Effective mass along ∇x from the ground state's density, in a body-centred tetragonal lattice with space group I4/mmm

In the infinite continuum, H = −∇² + (∇²√ρ)/√ρ has ground state √ρ, where

ρ = 1 − 0.5 C₁ + 0.8 C₂
C₁ = cos x cos z + cos y cos z
C₂ = cos x cos y

The coordinates are the phases of the reciprocal basis vectors, in which ∇² = ∂x² + ∂y² + 0.75∂z². For small k along ∇x the lowest band is φ|k|². Bound φ = m/m*, which is also a mean-field condensate's superfluid fraction at this density.

Bounds are rounded outwards (lower ones down, upper ones up). Percentages come from the printed numbers.

For periodic u, the state √ρ exp(iκ(x + u)) has energy κ²J, where J = ⟨ρ|∇(x + u)|²⟩ is a mean over the cell. The best u is exact to order κ², so φ = min J. Subdivision and a term-by-term estimate prove 0.19 ≤ ρ ≤ 2.8, so φ ≥ 0.19. By Cauchy–Schwarz, any conserved current also gives a lower bound. A uniform one gives φ ≥ 1/⟨1/ρ⟩ ≥ 0.73, and straight streamlines (Leggett) the mean of each line's harmonic mean, φ ≥ 0.77. At fixed x, ρ averages to 1, so no u(x) improves on φ ≤ 1.

Any u has a residual r = ∇·ρ∇(x + u), and correcting it would lower J by exactly ⟨r (−∇·ρ∇)⁻¹ r⟩. Replacing ρ there by its extremes puts the minimum between J − R/0.19 and J − R/2.8, where R = ⟨r (−∇²)⁻¹ r⟩. These eight waves are needed, with −∇²f = tf:

wave | t | mean square
f₁ = sin x cos z | 1.75 | 1/4
f₂ = sin x cos y | 2 | 1/4
f₃ = sin 2x | 4 | 1/2
f₄ = sin x cos y cos 2z | 5 | 1/8
f₅ = sin 2x cos y cos z | 5.75 | 1/8
f₆ = sin x cos 2y cos z | 5.75 | 1/8
f₇ = sin 2x cos 2z | 7 | 1/4
f₈ = sin 2x cos 2y | 8 | 1/4

∇x·∇C₁ = −f₁ and ∇x·∇C₂ = −f₂. So u = 0 has r = 0.5 f₁ − 0.8 f₂ and R = 0.5²×(1/4)/1.75 + 0.8²×(1/4)/2 ≈ 0.1157, giving 0.39 ≤ φ ≤ 0.96, which gains nothing from below. Next vary u in f₁ and f₂.

−∇·(C₁∇f₁) = (1/2) f₂ + (1/2) f₃ + (5/4) f₄ + (7/8) f₇
−∇·(C₂∇f₁) = (11/8) f₅
−∇·(C₁∇f₂) = (1/2) f₁ + (3/2) f₅ + (3/2) f₆
−∇·(C₂∇f₂) = (1/2) f₃ + f₈

With coefficients c₁ and c₂, J = 1 − 0.25 c₁ + 0.4 c₂ + 0.4375 c₁² − 0.125 c₁c₂ + 0.5 c₂². Near its minimum, u = 0.23 f₁ − 0.37 f₂ has J ≈ 0.8967 and
r = 0.005 f₁ − 0.0025 f₂ + 0.2055 f₃ + 0.14375 f₄ − 0.5305 f₅ − 0.2775 f₆ + 0.100625 f₇ + 0.296 f₈.
Then R ≈ 0.0167 (its largest parts being 37% from f₅, 32% from f₃ and 16% from f₈), so 0.808 ≤ φ ≤ 0.891. The best u has the symmetry of ∇x·∇ρ, and all such waves up to a cutoff give:

symmetrized waves in u | J ≤ | φ ≥ | φ ≤ | width/(1 − φ) | time
2 with t ≤ 2 | 0.897 | 0.807 | 0.891 | 69% | 1 ms
6 with t ≤ 5.75 | 0.885 | 0.863 | 0.884 | 17% | 0.7 ms
15 with t ≤ 11.75 | 0.8803 | 0.8751 | 0.8800 | 4.0% | 0.6 ms
33 with t ≤ 20 | 0.8793 | 0.8780 | 0.8792 | 0.99% | 1 ms
73 with t ≤ 36 | 0.87901 | 0.87880 | 0.87900 | 0.17% | 2 ms
162 with t ≤ 62 | 0.878957 | 0.878933 | 0.878955 | 0.018% | 3 ms
358 with t ≤ 107 | 0.87895031 | 0.87894953 | 0.87895025 | 0.00059% | 9 ms

So 1.13772082 ≤ m*/m ≤ 1.13772176. Second order in ρ − 1 gives 1 − 0.1157, which is provably too high, by about 4.4% of 1 − φ. Along ∇z, φ lies in [0.949, 0.950], so that direction is lighter.

Changing the modulation gives:

ρ | second order | certified φ
1 − 0.25 C₁ + 0.4 C₂ | 0.971 | [0.971, 0.972]
1 + 0.25 C₁ − 0.4 C₂ | 0.971 | [0.966, 0.967]
1 + 0.8 C₂ | 0.920 | [0.911, 0.912]